Exactly solvable pieces for the spin-1/2 Heisenberg model on a bond-depleted body-centred cubic lattice, J = (1, −3/4)

Spins 1/2 sit on an infinite body-centred cubic lattice with 1/4 of its bonds removed. Its 3D cell has two sites (A1, A2), and A2(0,0,1) is A2 shifted by (0,0,1) cells. Each cell's six bonds form two symmetry classes:
class 1, J₁ = 1: A1–A2, A1–A2(0,0,1), A1–A2(−1,−1,0), A1–A2(−1,−1,1) (making sheets)
class 2, J₂ = −3/4: A1–A1(1,0,0), A2–A2(0,1,0) (making chains)
H = Σ J Sᵢ·Sⱼ counts each bond once, with ħ = 1. Bound the ground-state energy per site, e.

Decimal bounds are rounded outwards (lower ones down, upper ones up). Gaps and percentages come from the printed numbers.

Let cₖ be the mean of ⟨S·S⟩ over class k. The classes have 2 and 1 bonds per site, so e = 2c₁ − (3/4)c₂. An operator inequality on a small piece, averaged over its symmetry copies, constrains c₁ and c₂ in any state. Minimizing e under such constraints gives a lower bound. A piece's sites are numbered as listed, and a sum of spins shares its letter with its quantum number.

Single bonds allow −3/4 ≤ c₁, c₂ ≤ 1/4, so e ≥ −27/16, with the optimum c = (−3/4, 1/4).

Stars.
(a) On the four-arm star {A1, A2, A2(0,0,1), A2(−1,−1,0), A2(−1,−1,1)}, K = S₂+S₃+S₄+S₅ and T = S₁+K give S₁·K = (1/2)T(T+1) − (1/2)K(K+1) − 3/8, with minimum −3/2 at (K, T) = (2, 3/2) (next −1 at (1, 1/2), then 0 at (0, 1/2)). Its four bonds of class 1 give 4c₁ ≥ −3/2, which the last optimum's −3 violates.
By c₂ ≤ 1/4 and (a), e = (3/4)(−c₂) + (1/2)(4c₁) ≥ −3/16 − 3/4 = −15/16, now at c = (−3/8, 1/4).

Complete multipartite pieces.
(b) On the square {A1, A1(0,0,1), A2(0,0,1), A2(−1,−1,1)} (opposite corners first), K = S₁+S₂, L = S₃+S₄ and T = K+L give K·L = (1/2)T(T+1) − (1/2)L(L+1) − (1/2)K(K+1), with minimum −2 at (K, L, T) = (1, 1, 0) (next −1 at (1, 1, 1)). Its four bonds of class 1 give 4c₁ ≥ −2, which the last optimum's −3/2 satisfies.
They gain nothing, as c = (−3/8, 1/4) still satisfies both inequalities kept for these pieces. The other is 2c₁ + 2c₂ ≥ −2, from equal weights on the square {A1, A2(−1,0,0), A1(−1,0,0), A2(−1,−1,0)} (opposite corners first).

Trial states give upper bounds.
Put A2 down and A1 up in every cell. Then 4 of 4 and 0 of 2 bonds are antiparallel, so c = (−1/4, 1/4) and e ≤ −11/16 = −0.6875.
On each antiparallel bond, with i up and j down, now apply exp(−2iθ SˣᵢSʸⱼ), and write s = sin θ, u = cos θ. These gates commute, and a partner of spin S shortens a site's mean spin by u^(2S). Summing 2S over a site's partners gives m = 4. With g = uᵐ⁻¹, a gated bond's ⟨S·S⟩ is multiplied by gᵢgⱼ + s(gᵢ + gⱼ), and any other's by u^(2S) for each partner that its ends don't share:
  c₁ = −(1/4)u⁶ − (1/2)su³
  c₂ = (1/4)u⁸
At s = 0.2, c ≈ (−0.31524, 0.21234) and e ≤ −0.7897.

Each row keeps the pieces above it, except in the last column. Gaps run from the exact fractions above to the −0.7897 of the gated state, relative to its magnitude.
pieces added | inequalities kept for these pieces (the strongest for each left side) | e ≥ | gap | e ≥ from these and single bonds
single bonds | 4 | −1.6875 | 114% | −1.6875
stars | 6 | −0.9375 | 19% | −0.9375
complete multipartite pieces | 2 | −0.9375 | 19% | −1.1875
The last column also rests on:
  for complete multipartite pieces, e = (3/4)(−c₂) + (1/2)(4c₁) ≥ −3/16 − 1 = −19/16
Of the inequalities kept in all rows together, five aren't printed above, as no bound in the table needs them.

So −0.9375 ≤ e ≤ −0.7897. The gated state leaves slack 0.0377 in c₂ ≤ 1/4 and 0.2390 in (a). Multiplied by 3/4 and 1/2, that is 19% and 81% of the gap of 0.1478. With e ≤ −0.7897, single bonds and the lettered inequalities force −0.375 ≤ c₁ ≤ −0.301; c₂ ≥ 0.052. Separable pairs have c₁ ≥ −1/4, so there are entangled bonds in class 1.